Which operators carry a lower bound: one empty orbital and three lone pairs of nitrosamine with its N2–O bond stretched to 2.20 Å

Nitrosamine (H₂N₂O, SMILES NN=O, with its heavy atoms numbered from the left), with its N2–O bond stretched from 1.22 to 2.20 Å. It lies in the xy plane. We keep 6 electrons in 4 localized RHF/6-31G orbitals, and freeze the other 18. Filled in the mean field: 1 = s(N2), 2 = p(N2), 3 = pz(O). Empty: 4 = p(O).

Let a_p and b_p remove an up and a down electron from orbital p, and E_pq = a_p†a_q + b_p†b_q. Then H = Σ h_pq E_pq + ½ Σ (pq|rs) (E_pq E_rs − δ_qr E_ps) is defined by these rounded integrals, with h_pq = h_qp and (pq|rs) = (qp|rs) = (rs|pq). Any others are set to zero. That can drop small repulsion integrals, apart from their mean field, which we add to h. With that and the rounding, this H is only a model of the active space. Energies are in millihartree.
h11 = −3156, h22 = −2723, h33 = −2320, h44 = −2404, h12 = −68, h14 = −88, h24 = −62
(11|11) = 733, (11|22) = 618, (11|33) = 255, (11|44) = 312, (22|22) = 630, (22|33) = 261, (22|44) = 317, (33|33) = 790, (33|44) = 691, (44|44) = 749
(12|12) = 111, (14|14) = 23, (23|23) = 2, (24|24) = 54, (34|34) = 38
(11|12) = −10, (11|14) = 69, (11|24) = 91, (22|12) = −15, (22|14) = 46, (22|24) = 93, (33|12) = 47, (33|14) = −43, (33|24) = −101, (44|12) = 55, (44|14) = −38, (44|24) = −98
(12|14) = 19, (12|24) = −8, (13|34) = −4, (14|24) = 27, (23|34) = −9

E₀ is the lowest energy of this finite-basis H for 6 electrons with total spin 0. ⟨H⟩ is linear in the moments γ_pq = ⟨E_pq⟩ and Γ(pq|rs) = ⟨E_pq E_rs⟩ − δ_qr γ_ps, the spin-free one- and two-electron reduced density matrices (RDMs). As H is real, we can take the state to be real, with γ_pq = γ_qp and Γ(pq|rs) = Γ(rs|pq) = Γ(qp|sr). Minimizing ⟨H⟩ over all values of the moments that meet a chosen set of necessary conditions is a semidefinite program, and gives a lower bound (the variational 2-RDM method, or bootstrap).

Our operators are the excitations E_pq, the triplet excitations M_pq = √6 b_p†a_q, the singlet pairs S_pq = b_q a_p + b_p a_q, the triplet pairs T_pq = √6 a_q a_p, the hole pairs S† and T†, and c_p = √2 a_p and c†. The square roots only clear fractions. Averaging a state over all directions of its spin leaves γ and Γ unchanged, so we always do so, for trial states too. Then γ and Γ determine the averages of our operators' products. Normal ordering gives
⟨E_pq†E_rs⟩ = δ_pr γ_qs + Γ(qp|rs)
⟨S_pq†S_rs⟩ = Γ(pr|qs) + Γ(ps|qr)
⟨T_pq†T_rs⟩ = Γ(pr|qs) − Γ(ps|qr)
For holes, add 2δ_pq w_rs + 2δ_rs w_pq − δ_ps w_rq − δ_rq w_ps to each Γ(pq|rs), where w = δ − γ.

The N-representability conditions that we impose are:
- Sum rules, two for the number of electrons and one for the total spin: R = Σ γ_pp − 6, R_pq = Σ_r Γ(pq|rr) − 5γ_pq and V_pq = Σ_r Γ(pr|rq) + γ_pq are zero.
- Box bounds: 0 ≤ γ_pp ≤ 2, 0 ≤ Γ(pp|qq) ≤ 4, and any other γ is within ±1 and Γ within ±2.
- ⟨A†A⟩ ≥ 0 for each single operator A above.
- The square O†O has ⟨O†O⟩ ≥ 0 for every real combination O of the operators in a chosen basis, so that their moment matrix ⟨A†B⟩ is positive semidefinite. It has a block for each type of operator, and the constant 1 counts as type E. Complete blocks give the P (S, T), Q (S†, T†) and G (E, M) conditions. With only two holes, Q alone would already be exact.

This H is small enough to diagonalize, so we do that first. To make a trial state, we take the main kets of the exact lowest state, and optimize and round their amplitudes. This trial state, which we don't normalize, gives an upper bound. In its kets, pq creates the singlet pair a_p†b_q† + a_q†b_p†, and pp creates a_p†b_p†.
ψ = 100|11 22 33⟩ − 34|11 22 44⟩ − 5|11 33 44⟩ − 2|11 24 33⟩ + 2|12 33 44⟩ − |22 33 44⟩
Its energy is U ≈ −9951.811, and its correlation energy, counted from its first ket, is 16.8. The orbitals hold 2.00, 1.99, 1.79 and 0.21 electrons, each rounded separately. By the gap we mean U minus the lower bound, and by a gain or loss a rise or fall of the lower bound. We also use E₀ to judge our progress and decide when to stop.

We start with all 73 operators in the basis. The bound is then −9951.851, and the gap is 0.040. Adding the T1 and T2 conditions as well, ⟨O†O + OO†⟩ ≥ 0 for every cubic O, would leave 0.040. The question is which of our operators the bound needs, if we let the gap grow to a limit of about 6.3. Choices are made before rounding, and ties or very near ties are broken arbitrarily. Gains, losses and computed bounds follow from the rounded gaps, so a very small gain or loss shows as zero. Moments, matrix entries, weights and other diagnostics are each rounded from unrounded values, so they can disagree in the last digits, or show as zero when small. Numbers are computed in floating point unless they are called proved. Proved bounds are rounded outwards, and the windows between them come from the printed numbers, as do percentages. By the minimizer we mean the optimal moments, taken near their analytic centre if they aren't unique.

Leaving aside the smallest blocks:
block | operators | gap without it | gap with no other block
E | 17 | 0.040 | 68.4
M | 16 | 0.040 | 233.3
S | 10 | 0.040 | 1864
S† | 10 | 17.55 | 1104
T | 6 | 0.040 | 3736
T† | 6 | 0.040 | 3735

The dual solution is a certificate: it writes ⟨H⟩ as the bound plus nonnegative terms, such as weighted squares. A term's slack is its value in ψ, so the slacks add up to the gap and show where the bound, or ψ, falls short. In a tight certificate, an operator's square can therefore have a large weight only if the operator nearly annihilates ψ. A certificate's split into squares isn't unique, so squares that we quote in different places can come from different splits.

These are some of the certificate's main squares:
weight | operator | slack
612 | S12† + 0.17 S14† + 0.06 S24† − 0.05 S11† + … | 0.003
256 | S22† + 0.37 S24† + 0.05 S44† + … | 0.01
59 | S24† − 0.08 S33† − 0.05 S44† | 0.002
31 | E12 − 0.83 E22 − 0.42 E33 + 2.49 + … | 0.001
17 | M23 + 0.14 M32 + 0.07 M34 + 0.06 M31 + … | 0.002
16 | S33† + 0.34 S44† | 0.0001
5.7 | M34 − 0.34 M43 + … | 0.0001
1.7 | E34 + 0.34 E43 + … | <0.0001
Since S12† puts an electron into the nearly full s(N2), it nearly annihilates ψ, and its square averages to only 0.0014 there.
To see why S22† and S44† go together, note that S22†|11 33 44⟩ = S44†|11 22 33⟩. These kets have amplitudes −5 and 100 in ψ, so they cancel in S22† + 0.05 S44†. Its square averages to 0 in ψ, against 0.0089 for S22† alone.
Since S24† puts an electron into the nearly full p(N2), it nearly annihilates ψ, and its square averages to only 0.0014 there.

Losses from leaving out sum rules instead: the R_pp → 0.000; the other R_pq → 0.000; the spin rules → 53.3; all but R → 53.3.

We first remove the whole of blocks M, S, T, T†, c and c†, which leaves a gap of 0.043. We then try removing each operator in turn, and drop E11, E44, S13†, S23† and S34†, which add little. That leaves a gap of 0.054. From here we remove one operator at a time. Removing an operator is like adding an infinite ε to its diagonal entry in the moment matrix. As ε grows, the bound falls at the rate Z, the operator's diagonal entry in the certificate's Gram matrix. But Z shrinks as other operators take over, at first over the range r = −Z/(dZ/dε). So Zr is a rough guide to the loss. It is usually too low, and far too low if the others can't take over fully. One extra solve gives Z and r for every operator, from the interior-point solver's Hessian on the central path at a barrier weight of gap/200. The first time, we try every removal by solving again. After that we try the four with the least Zr, five at random, and those that lost least when last tried. We take the one that loses least, and the tables show it with a random sample of the others that we tried.

Next we remove these, with the gap after each: E21 → 0.061; E33 → 0.062.

With 20 operators left, the gap is 0.062. We try 10 removals, and show 6.
operator | Z | r | Zr | loss
E12 | 187 | 0.0033 | 0.62 | 429
E13 | 3.2 | 0.0016 | 0.005 | 1.349
E31 | 0.26 | 0.076 | 0.020 | 0.053
E32 | 1.8 | 0.019 | 0.034 | 0.241
S14† | 78 | 0.030 | 2.3 | 1298
S24† | 120 | 0.0020 | 0.24 | 67.4
We remove E31, which moves an electron from s(N2) to pz(O).
The new minimizer has Γ(13|32) = 0.0009 (0.0021 in ψ; coefficient 0 in ⟨H⟩). For A = E13, B = E23, C = E32 and D = E31,
⟨A†A⟩ = γ33 + Γ(13|31) = 0.00209
⟨A†B⟩ = Γ(13|32) = 0.000869, ⟨B†B⟩ = γ33 + Γ(23|32) = 0.00599
⟨A†C⟩ = Γ(13|23) = 0.01193, ⟨B†C⟩ = Γ(23|23) = 0.02942, ⟨C†C⟩ = γ22 + Γ(23|32) = 0.2068
⟨A†D⟩ = Γ(13|13) = 0.00701, ⟨B†D⟩ = Γ(13|23) = 0.01193, ⟨C†D⟩ = γ12 + Γ(13|32) = −0.0009, ⟨D†D⟩ = γ11 + Γ(13|31) = 0.207
So O = A + B − 0.2C − 0.1D has ⟨O†O⟩ = −0.00020, against 0.00075 in ψ.

With 19 operators left, the gap is 0.115. We try 8 removals, and show 6.
operator | Z | r | Zr | loss
1 | 201 | 0.013 | 2.6 | 104.9
E22 | 52 | 0.049 | 2.5 | 106.7
E24 | 12 | 0.00030 | 0.004 | 18.24
E32 | 1.7 | 0.080 | 0.14 | 0.260
E34 | 8.5 | 0.060 | 0.51 | 0.567
E41 | 0.044 | 1.0 | 0.044 | 0.090
We remove E41, which moves an electron from s(N2) to p(O).

With 18 operators left, the gap is 0.205. We try 9 removals.
operator | Z | r | Zr | loss
1 | 209 | 0.021 | 4.4 | 106.3
E13 | 6.5 | 0.0084 | 0.055 | 2.220
E22 | 54 | 0.079 | 4.3 | 108.9
E23 | 75 | 0.0072 | 0.54 | 2.070
E24 | 8.5 | 0.0070 | 0.060 | 25.77
E32 | 1.9 | 0.088 | 0.17 | 0.319
E34 | 8.4 | 0.089 | 0.75 | 1.084
E42 | 0.085 | 1.9 | 0.16 | 0.364
E43 | 1.4 | 0.68 | 1.0 | 2.445
We remove E32, which moves an electron from p(N2) to pz(O).
The new minimizer has Γ(13|32) = −0.0107 (0.002 in ψ; coefficient 0 in ⟨H⟩), γ22 = 1.99, γ33 = 1.7971, Γ(13|23) = 0.014, Γ(13|31) = −1.781, Γ(23|23) = 0.031 and Γ(23|32) = −1.7885. For O = E23 + 0.6 E13 − 0.2 E32,
⟨O†O⟩ = [γ33 + Γ(23|32)] + 0.36[γ33 + Γ(13|31)] + 0.04[γ22 + Γ(23|32)] + 1.2Γ(13|32) − 0.4Γ(23|23) − 0.24Γ(13|23) = 0.0086 + 0.0058 + 0.0081 − 0.0128 − 0.0124 − 0.0034 = −0.0061, against 0.0020 in ψ.

With 17 operators left, the gap is 0.524. We try 9 removals, and show 6.
operator | Z | r | Zr | loss
E13 | 7.9 | 0.049 | 0.39 | 2.54
E14 | 147 | 0.13 | 19 | 522
E34 | 9.4 | 0.31 | 2.9 | 1.060
E42 | 0.14 | 0.29 | 0.041 | 0.294
S24† | 107 | 0.0047 | 0.50 | 144.8
S33† | 23 | 3.0 | 69 | 56.8
We remove E42, which moves an electron from p(N2) to p(O). That makes E22 matter more: its loss rises from 115.8 to 300.
The new minimizer has Γ(12|41) = 0.067 (0.034 in ψ; coefficient 38 in ⟨H⟩, counting every term with this moment). For A = E12, B = E14, C = E24 and D = E42,
⟨A†A⟩ = γ22 + Γ(12|21) = 0.0182
⟨A†B⟩ = γ24 + Γ(12|41) = 0.0196, ⟨B†B⟩ = γ44 + Γ(14|41) = 0.0266
⟨A†C⟩ = Γ(12|42) = −0.0027, ⟨B†C⟩ = Γ(14|42) = −0.0013, ⟨C†C⟩ = γ44 + Γ(24|42) = 0.0081
⟨A†D⟩ = Γ(12|24) = 0.040, ⟨B†D⟩ = Γ(14|24) = −0.057, ⟨C†D⟩ = Γ(24|24) = −0.088, ⟨D†D⟩ = γ22 + Γ(24|42) = 1.77
So O = A − 0.9B − 0.6C − 0.08D has ⟨O†O⟩ = −0.0025, against 0.0050 in ψ.

With 16 operators left, the gap is 0.818. We try 10 removals, and show 5.
operator | Z | r | Zr | loss
E13 | 8.5 | 0.044 | 0.37 | 7.02
E14 | 151 | 0.16 | 24 | 688
E34 | 9.5 | 0.35 | 3.3 | 1.595
S11† | 351 | 0.54 | 190 | 879
S33† | 23 | 3.2 | 74 | 56.5
We remove E34, which moves an electron from p(O) to pz(O).
The new minimizer has Γ(13|34) = −0.41 (0.00 in ψ; coefficient −8 in ⟨H⟩), Γ(13|43) = −0.12 (0.00 in ψ; coefficient −8 in ⟨H⟩), Γ(34|43) = −0.12 (−0.01 in ψ; coefficient 38 in ⟨H⟩), γ33 = 1.83, γ44 = 0.29, Γ(13|31) = −1.73 and Γ(34|34) = −0.53. For O = E13 + E34 + 0.5 E43,
⟨O†O⟩ = [γ33 + Γ(13|31)] + [γ44 + Γ(34|43)] + 0.25[γ33 + Γ(34|43)] + 2Γ(13|43) + Γ(13|34) + Γ(34|34) = 0.10 + 0.17 + 0.43 − 0.24 − 0.41 − 0.53 = −0.48, against 0.046 in ψ.

With 15 operators left, the gap is 2.413. We try 8 removals.
operator | Z | r | Zr | loss
E13 | 5.2 | 0.044 | 0.23 | 5.46
E14 | 147 | 0.50 | 74 | 687
E22 | 60 | 0.67 | 40 | 300
E23 | 72 | 0.034 | 2.4 | 3.93
E24 | 19 | 0.011 | 0.21 | 53.9
E43 | 0.48 | 0.64 | 0.31 | 1.35
S14† | 83 | 1.4 | 116 | 1343
S44† | 4.6 | 22 | 101 | 353
We remove E43, which moves an electron from pz(O) to p(O).
The new minimizer has Γ(23|34) = 0.42 (0.03 in ψ; coefficient −18 in ⟨H⟩), γ33 = 1.80, Γ(23|32) = −1.78 and Γ(34|43) = −0.05. For O = E23 − 0.2 E43,
⟨O†O⟩ = [γ33 + Γ(23|32)] + 0.04[γ33 + Γ(34|43)] − 0.4Γ(23|34) = 0.020 + 0.070 − 0.168 = −0.078, against 0.064 in ψ.

Every removal that we try now would take the gap past our limit, so we stop. A check of all the removals shows that the cheapest, of E13, would raise it to 7.87. We end with these 14 operators, for which the bound is −9955.57 and the gap is 3.76:
Block E: 1, E12, E13, E14, E22, E23, E24
Block S†: all but S13†, S23† and S34†

Losses don't add. Two operators that can stand in for each other lose more together than the sum, and two that need each other lose less. We try a random 40 of the 68 pairs that share an orbital or a block. These are the three that lose most relative to the sum, the two that lose least, and three more at random:
A | B | without A | without B | without both
E12 | E14 | 653 | 1024 | 1025
E13 | E23 | 4.11 | 4.11 | 4.11
E13 | E24 | 4.11 | 61.8 | 98.8
E13 | S14† | 4.11 | 1368 | 1373
E22 | S22† | 370 | 471 | 1675
E22 | S24† | 370 | 285.0 | 1479
E24 | S12† | 61.8 | 1092 | 1122
E24 | S24† | 61.8 | 285.0 | 1191

For comparison, a greedy search upwards from an empty basis picks these, with the gap after each: M11, M12 and M14 → 2871; M21, M22 and M24 → 926; M42 → 623; M33 → 491; T12†, T14† and T24† → 329; S22† and S24† → 178.2; M41 → 132.1.

For a proof in whole numbers, we take the conditions that we chose, and leave out operators or split blocks wherever that loses little. We then search for whole numbers near their sum-of-squares certificate for 20⟨H⟩, by lattice reduction and simulated annealing, having found nothing good enough for 2⟨H⟩, 4⟨H⟩ or 10⟨H⟩. Each Gram matrix Z below is given by its lower triangle. It is positive semidefinite, since in Gaussian elimination every pivot is positive, and so Σ Z_AB ⟨A†B⟩ ≥ 0.

1: 4048
E12: 3704 3420
E14: −3560 −3280 3150
E24: −644 −560 598 1442
E22: −2112 −1930 1860 452 1112
Pivots: 4048, 31, 2.7, 258, 0.004

E23: 310
E13: 218 154
Pivots: 310, 0.70

S12†: 11540
S11†: −461 7219
S22†: 454 555 5000
S24†: −80 190 1804 1741
S14†: 3840 1160 200 160 1675
S33†: 0 0 10 −90 −40 556
S44†: 270 115 270 120 90 190 91
Pivots: 11540, 7201, 4937, 1085, 130, 543, 0.02

Single squares, with |O|² = O†O: 242|S34†|² + 1487|S23†|² + 2633|S13†|² + 7332|T34†|² + 1232|T23†|²
Sum rules: −8930 R + 393 R11 + 1880 R12 − 1720 R14 + 427 R22 − 4040 R24 + 2074 R33 + 4172 R44 − 7501 V11 − 436 V12 − 160 V14 − 5239 V22 − 360 V24 + 4714 V33 + 3136 V44
Subtract the averages of all these from 20⟨H⟩. For example, these coefficients of 20⟨H⟩ split as follows:
Γ(11|24): 3640 = 7680 (S†) − 4040 (sum rules)
Γ(12|21): 2220 = 3420 (E) + 11540 (S†) − 12740 (sum rules)
Γ(14|41): 460 = 3150 (E) + 1675 (S†) − 4365 (sum rules)
Γ(22|24): 3720 = 904 (E) + 7216 (S†) − 4400 (sum rules)
Γ(24|24): 1080 = 1080 (S†)
Γ(24|33): −4040 = −4040 (sum rules)
Γ(24|42): 1080 = 1442 (E) + 1741 (S†) − 2103 (sum rules)
Γ(34|34): 760 = 760 (S†)
Every moment cancels, and the remainder is −199112.
So E₀ ≥ −199112/20. The computed bound was −9955.57, so this shorter proof gives up 0.03.

With the trial state, we have proved −9955.60 ≤ E₀ ≤ −9951.81, a window of 3.79, or 23% of ψ's correlation energy. Our earlier diagonalization gave E₀ ≈ −9951.85, so the lower bound is off by 3.75 and the upper by 0.04.